A sum of squares for the Hubbard model on a graph of five sites and seven bonds

The operator cᵢσ removes an electron of spin σ, with nᵢσ = c†ᵢσcᵢσ and nᵢ = nᵢ↑ + nᵢ↓. Summing over both spins, over all sites and over the bonds 1–2, 1–3, 2–3, 2–4, 2–5, 3–4, 3–5, H = −Σ t(c†ᵢσcⱼσ + h.c.) + Σ U nᵢ↑nᵢ↓. There are N particles. Enclose the lowest eigenvalue E₀ for
  (a) t = 1; U = 1; N = 6
  (b) t = −1 on 2–3 and −2 elsewhere; U = 2; N = 4

(a) The aim is to write the energy as a constant plus squares A†A, whose means cannot be negative. H is unchanged by complex conjugation, ↑ ↔ ↓ and the site permutations (1 4 5), (1 4) and (2 3). Average the ground state over the group that these generate, and write ≃ between operators that then have equal means. Then H ≃ −24c†₁↑c₂↑ − 4c†₂↑c₃↑ + 3n₁↑n₁↓ + 2n₂↑n₂↓. Take
  A₁ = 2c₁↑ − 2c₂↑ − 2c₃↑ + 2c₄↑ + 2c₅↑ + n₁↓c₁↑
    A₁†A₁ = 4n₁↑ + 4n₂↑ + 4n₃↑ + 4n₄↑ + 4n₅↑ + 5n₁↑n₁↓ − (4c†₁↑c₂↑ + 4c†₁↑c₃↑ − 4c†₁↑c₄↑ − 4c†₁↑c₅↑ − 4c†₂↑c₃↑ + 4c†₂↑c₄↑ + 4c†₂↑c₅↑ + 4c†₃↑c₄↑ + 4c†₃↑c₅↑ − 4c†₄↑c₅↑ + 2n₁↓c†₁↑c₂↑ + 2n₁↓c†₁↑c₃↑ − 2n₁↓c†₁↑c₄↑ − 2n₁↓c†₁↑c₅↑ + h.c.) ≃ 12n₁↑ + 8n₂↑ − 48c†₁↑c₂↑ + 24c†₁↑c₄↑ + 8c†₂↑c₃↑ + 5n₁↑n₁↓ − 8n₁↑c†₁↓c₂↓ + 8n₁↑c†₁↓c₄↓
  A₂ = 12c†₁↑ + 10c†₂↑ + 10c†₃↑ + 6c†₄↑ − 4n₁↓c†₁↑ + 3n₅↓c†₅↑
    A₂†A₂ = 380 − 144n₁↑ − 80n₁↓ − 100n₂↑ − 100n₃↑ − 36n₄↑ + 9n₅↓ + 80n₁↑n₁↓ − 9n₅↑n₅↓ − (120c†₁↑c₂↑ + 120c†₁↑c₃↑ + 72c†₁↑c₄↑ + 100c†₂↑c₃↑ + 60c†₂↑c₄↑ + 60c†₃↑c₄↑ − 40n₁↓c†₁↑c₂↑ − 40n₁↓c†₁↑c₃↑ − 24n₁↓c†₁↑c₄↑ + 36n₅↓c†₁↑c₅↑ + 30n₅↓c†₂↑c₅↑ + 30n₅↓c†₃↑c₅↑ + 18n₅↓c†₄↑c₅↑ − 12n₁↓n₅↓c†₁↑c₅↑ + h.c.) ≃ 380 − 251n₁↑ − 200n₂↑ − 720c†₁↑c₂↑ − 144c†₁↑c₄↑ − 200c†₂↑c₃↑ + 71n₁↑n₁↓ + 40n₁↑c†₁↓c₂↓ − 60n₁↑c†₁↓c₄↓ + 24n₁↑n₄↑c†₁↓c₄↓
  A₃ = 5c†₁↑ − 5n₁↓c†₁↑ − n₄↓c†₄↑ − n₅↓c†₅↑
    A₃†A₃ = 25 − 25n₁↑ − 25n₁↓ + n₄↓ + n₅↓ + 25n₁↑n₁↓ − n₄↑n₄↓ − n₅↑n₅↓ + (5n₄↓c†₁↑c₄↑ + 5n₅↓c†₁↑c₅↑ − 5n₁↓n₄↓c†₁↑c₄↑ − 5n₁↓n₅↓c†₁↑c₅↑ − n₄↓n₅↓c†₄↑c₅↑ + h.c.) ≃ 25 − 48n₁↑ + 23n₁↑n₁↓ + 20n₁↑c†₁↓c₄↓ − 22n₁↑n₄↑c†₁↓c₄↓
  (Σn − 6) ≃ −6 + 6n₁↑ + 4n₂↑, whose mean is 0
Let W = 5A₁†A₁ + A₂†A₂ + A₃†A₃ + 40(Σn − 6), and compare it with the energy term by term:
operator | coefficient in W | in 40H
c†₁↑c₂↑ | 5·(−48) − 720 = −960 | −960
c†₂↑c₃↑ | 5·8 − 200 = −160 | −160
n₁↑n₁↓ | 5·5 + 71 + 23 = 119 | 120
n₂↑n₂↓ | 0 | 80
n₁↑ | 5·12 − 251 − 48 + 40·6 = 1 | 0
c†₁↑c₄↑ | 5·24 − 144 = −24 | 0
n₂↑ | 5·8 − 200 + 40·4 = 0 | 0
n₁↑c†₁↓c₂↓ | 5·(−8) + 40 = 0 | 0
n₁↑c†₁↓c₄↓ | 5·8 − 60 + 20 = 0 | 0
n₁↑n₄↑c†₁↓c₄↓ | 24 − 22 = 2 | 0
1 | 380 + 25 + 40·(−6) = 165 | 0
So 40H ≃ W − 165 − n₁↑ + 24c†₁↑c₄↑ + n₁↑n₁↓ + 80n₂↑n₂↓ − 2n₁↑n₄↑c†₁↓c₄↓. As ⟨W⟩ ≥ 0 and products of n's have means in [0, 1] and the other terms in [−½, ½], E₀ ≥ (−165 − 1 − 12 − 1)/40 = −4.475.

For an upper bound, fill the orthogonal orbitals (1, 1, 1, 0, 1), (−1, 0, 0, 0, 1) and (−1, 1, 1, 4, −1) with both spins. Then γᵢⱼ = ⟨c†ᵢcⱼ⟩ for one spin is the sum of vᵢvⱼ/|v|² over the orbitals v, so γ₁₁ = γ₄₄ = γ₅₅ = 4/5, γ₂₂ = γ₃₃ = γ₂₃ = 3/10, γ₁₂ = γ₁₃ = γ₂₄ = γ₂₅ = γ₃₄ = γ₃₅ = 1/5. By Wick's theorem, ⟨nᵢnⱼ⟩ = γᵢᵢγⱼⱼ − γᵢⱼ², without the last term for opposite spins, so ⟨n₁↑n₁↓⟩ = ⟨n₄↑n₄↓⟩ = ⟨n₅↑n₅↓⟩ = 16/25, ⟨n₂↑n₂↓⟩ = ⟨n₃↑n₃↓⟩ = 9/100. This gives −24·(1/5) − 4·(3/10) = −6 from the hopping and 3·(16/25) + 2·(9/100) = 21/10 from the interaction. So ⟨H⟩ = −39/10 = −3.9.

Hence −4.475 ≤ E₀ ≤ −3.9, a gap of 9.6% of the energy that the trial state gains by hopping (6). Numerically (uncertified) E₀ ≈ −3.9610, so the lower bound has 89% of the slack. Of the unrounded lower bound's slack in the ground state, in shares rounded to add up, the squares in turn hold 12%, 6%, 3%, and the leftover terms 79%.

(b) Average as before. Then H ≃ 48c†₁↑c₂↑ + 4c†₂↑c₃↑ + 6n₁↑n₁↓ + 4n₂↑n₂↓. Take
  A₁ = 2c₁↑ + 3c₂↑ + 3c₃↑ + 2c₄↑ + 2c₅↑
    A₁†A₁ = 4n₁↑ + 9n₂↑ + 9n₃↑ + 4n₄↑ + 4n₅↑ + (6c†₁↑c₂↑ + 6c†₁↑c₃↑ + 4c†₁↑c₄↑ + 4c†₁↑c₅↑ + 9c†₂↑c₃↑ + 6c†₂↑c₄↑ + 6c†₂↑c₅↑ + 6c†₃↑c₄↑ + 6c†₃↑c₅↑ + 4c†₄↑c₅↑ + h.c.) ≃ 12n₁↑ + 18n₂↑ + 72c†₁↑c₂↑ + 24c†₁↑c₄↑ + 18c†₂↑c₃↑
  A₂ = c†₁↑ − c†₂↑ − c†₃↑ + c†₄↑ + c†₅↑
    A₂†A₂ = 5 − n₁↑ − n₂↑ − n₃↑ − n₄↑ − n₅↑ + (c†₁↑c₂↑ + c†₁↑c₃↑ − c†₁↑c₄↑ − c†₁↑c₅↑ − c†₂↑c₃↑ + c†₂↑c₄↑ + c†₂↑c₅↑ + c†₃↑c₄↑ + c†₃↑c₅↑ − c†₄↑c₅↑ + h.c.) ≃ 5 − 3n₁↑ − 2n₂↑ + 12c†₁↑c₂↑ − 6c†₁↑c₄↑ − 2c†₂↑c₃↑
  A₃ = n₃↑n₃↓
    A₃² = n₃↑n₃↓ ≃ n₂↑n₂↓
  A₄ = c†₂↑c†₂↓ (a Q condition, as squares of pairs c†c† are called)
    A₄†A₄ = 1 − n₂↑ − n₂↓ + n₂↑n₂↓ ≃ 1 − 2n₂↑ + n₂↑n₂↓
Let W = 2A₁†A₁ + 8A₂†A₂ + 10A₃² + 10A₄†A₄:
operator | in W | in 5H
c†₁↑c₂↑ | 2·72 + 8·12 = 240 | 240
c†₂↑c₃↑ | 2·18 + 8·(−2) = 20 | 20
n₁↑n₁↓ | 0 | 30
n₂↑n₂↓ | 10 + 10 = 20 | 20
n₁↑ | 2·12 + 8·(−3) = 0 | 0
c†₁↑c₄↑ | 2·24 + 8·(−6) = 0 | 0
n₂↑ | 2·18 + 8·(−2) + 10·(−2) = 0 | 0
1 | 8·5 + 10 = 50 | 0
So 5H ≃ W − 50 + 30n₁↑n₁↓. Thus E₀ ≥ −10.

For an upper bound, fill the orthogonal orbitals (0, −1, 1, 0, 0) and (−1, 1, 1, −1, −1) with both spins. Then γ₁₁ = γ₄₄ = γ₅₅ = 1/5, γ₂₂ = γ₃₃ = 7/10, γ₁₂ = γ₁₃ = γ₂₄ = γ₂₅ = γ₃₄ = γ₃₅ = −1/5, γ₂₃ = −3/10. By Wick's theorem, ⟨n₁↑n₁↓⟩ = ⟨n₄↑n₄↓⟩ = ⟨n₅↑n₅↓⟩ = 1/25, ⟨n₂↑n₂↓⟩ = ⟨n₃↑n₃↓⟩ = 49/100. This gives 48·(−1/5) + 4·(−3/10) = −54/5 from the hopping and 6·(1/25) + 4·(49/100) = 11/5 from the interaction. So ⟨H⟩ = −43/5 = −8.6.

Hence −10 ≤ E₀ ≤ −8.6, a gap of 13% of the energy that the trial state gains by hopping (10.8). Numerically E₀ ≈ −8.7927, so the lower bound has 86% of the slack. The squares hold 6%, 8%, 21%, 32%, and the leftover terms 33%.